5 + 10 unequal charges on the sphere S² with the inverse-cube repulsion 1/r³

15 classical particles lie on the unit sphere in ℝ³: 5 of kind A with charge q = 1 and 10 of kind B with charge q = 3. A pair at chord distance r has the energy qq′ times 1/r³. Enclose the lowest total energy E₀.

Bounds are rounded outwards (lower ones down, upper ones up). Unless stated otherwise, gaps come from the printed bounds, and shares of the gap are rounded so that they add up.

With t = x·y = 1 − r²/2, two unit charges have f(t) = 1/(2 − 2t)^(3/2). The zonal polynomials of S² are P₁ = t, P₂ = (3t² − 1)/2, P₃ = (5t³ − 3t)/2, P₄ = (35t⁴ − 30t² + 3)/8, … By the addition theorem, Σ_ij z_i z_j P_k(t_ij) ≥ 0 for any weights z.

First take z = q. Then any h = Σ c_k P_k ≤ f with c₁, c₂, … ≥ 0 gives E₀ ≥ [1225c₀ − 95h(1)]/2, as Σq = 35 and Σq² = 95. That is the Delsarte–Yudin problem for M = 245/19 ≈ 12.895 equal particles. If their low multipoles vanished, a particle's partners would have Σ t^j = M⟨t^j⟩ − 1, with the uniform average ⟨t^j⟩, that is −1, 3.2982, −1, 1.5789, −1, 0.8421, … The best h of degree m touches f at the nodes t of their Gauss or Radau rule, with weights w, and proves 47.5 Σ w f. The table uses the unrounded t and w.
m | t (w) | f(t) | lower bound
1 | −0.084 (11.89) | 0.3132 | 176
2 | −1 (2.9), 0.211 (9) | 0.1250, 0.5044 | 232.7
3 | −0.633 (5.62), 0.408 (6.27) | 0.1694, 0.7765 | 276.5
4 | −1 (1.14), −0.422 (5.53), 0.474 (5.22) | 0.1250, 0.2085, 0.9266 | 291.3
5 | −0.905 (1.83), −0.351 (5.06), 0.485 (5.01) | 0.1345, 0.2252, 0.9575 | 293.4

A single h touches f at the same t for all pairs, whatever their charges. Instead give pairs of the kinds a and b their own h_ab = c_ab + Σ G_k[a, b] P_k ≤ f. If the matrices G_k are positive semidefinite, each multipole term T_k = ½ Σ_ij q_i q_j G_k[a_i, a_j] P_k(t_ij) is nonnegative, and E is a constant plus Σ_pairs qq′(f − h_ab) + Σ T_k. A certificate of degree 4, checked in interval arithmetic, is
h_AA = 0.9069 + 1.98 P₁ + 1.972 P₂ + 1.537 P₃ + 0.763 P₄
h_AB = 0.8498 + 1.566 P₁ + 1.38 P₂ + 0.875 P₃ + 0.336 P₄
h_BB = 0.7537 + 1.239 P₁ + 0.966 P₂ + 0.504 P₃ + 0.148 P₄
The G_k pass an exact positivity test, with determinants 0.00086, 0.00055, 0.0090, 2.8×10⁻⁵. The constant is qq′c_ab for each pair, less ½q² Σ_k G_k[a, a] for each particle:
E₀ ≥ 10 × 0.9069 + 150 × 0.8498 + 405 × 0.7537 − 2.5 × 6.252 − 45 × 2.857 = 297.5925.

Semidefinite programs give the best certificates. The middle columns are the dual optimum's nearest shell with at least 0.05 partners, as t (partners), and are uncertified.
degree | A around A | A around B | B around B | lower bound | seconds
1 | 0.017 (4) | −0.041 (5) | −0.102 (9) | 177 | 0.09
2 | 0.351 (2.22) | 0.272 (3.93) | 0.183 (6.76) | 233.8 | 0.1
4 | 0.685 (1.87) | 0.572 (1.97) | 0.428 (4.16) | 297.85 | 0.2
5 | 0.743 (0.69) | 0.613 (1.93) | 0.435 (3.91) | 303.82 | 0.2
6 | 0.741 (0.19) | 0.615 (2.08) | 0.435 (3.79) | 303.96 | 0.3
10 | 0.722 (0.11) | 0.612 (2.12) | 0.451 (3.51) | 304.70 | 0.5
18 | 0.722 (0.12) | 0.612 (2.11) | 0.451 (3.51) | 304.71 | 1.1

The best of 800 numerical descents (point group C2) has its nearest pairs in these ranges (up to four in a row).
pairs | t (partners) | energy of all such pairs
A around A | 0.76 (0.8), 0.16 (0.8), −0.22 (0.8), −0.83 (0.8) | 8.03
A around B | 0.65 to 0.58 (1.6), 0.47 (0.2), 0.14 (0.2), 0.004 to −0.03 (0.6) | 104.12
B around B | 0.51 to 0.35 (3.8), −0.16 to −0.24 (1.2), −0.33 to −0.38 (0.8), −0.46 to −0.49 (1) | 194.83
So 304.71 ≤ E₀ ≤ 306.98. Relative to the upper bound, the gap is 4.4% with a single h of degree 5, and with matrices 42% at degree 1, 24% at 2, 3.0% at 4, 1.0% at 5, 0.98% at 6, 0.74% at 10 and 0.74% at 18.

From unrounded values, the last gap comes from f − h on AB pairs (25%), f − h on BB pairs (20%), T₆ (12%), T₂ (10%) and other terms, each no larger (33% in all). In the degree-18 certificate, the top eigenvectors of G₁, G₂, …, times the charges, weight a B 2.2, 1.92, 1.59, 1.2, 0.72, 0.05, −0.74 times as much as an A, against the charge ratio 3.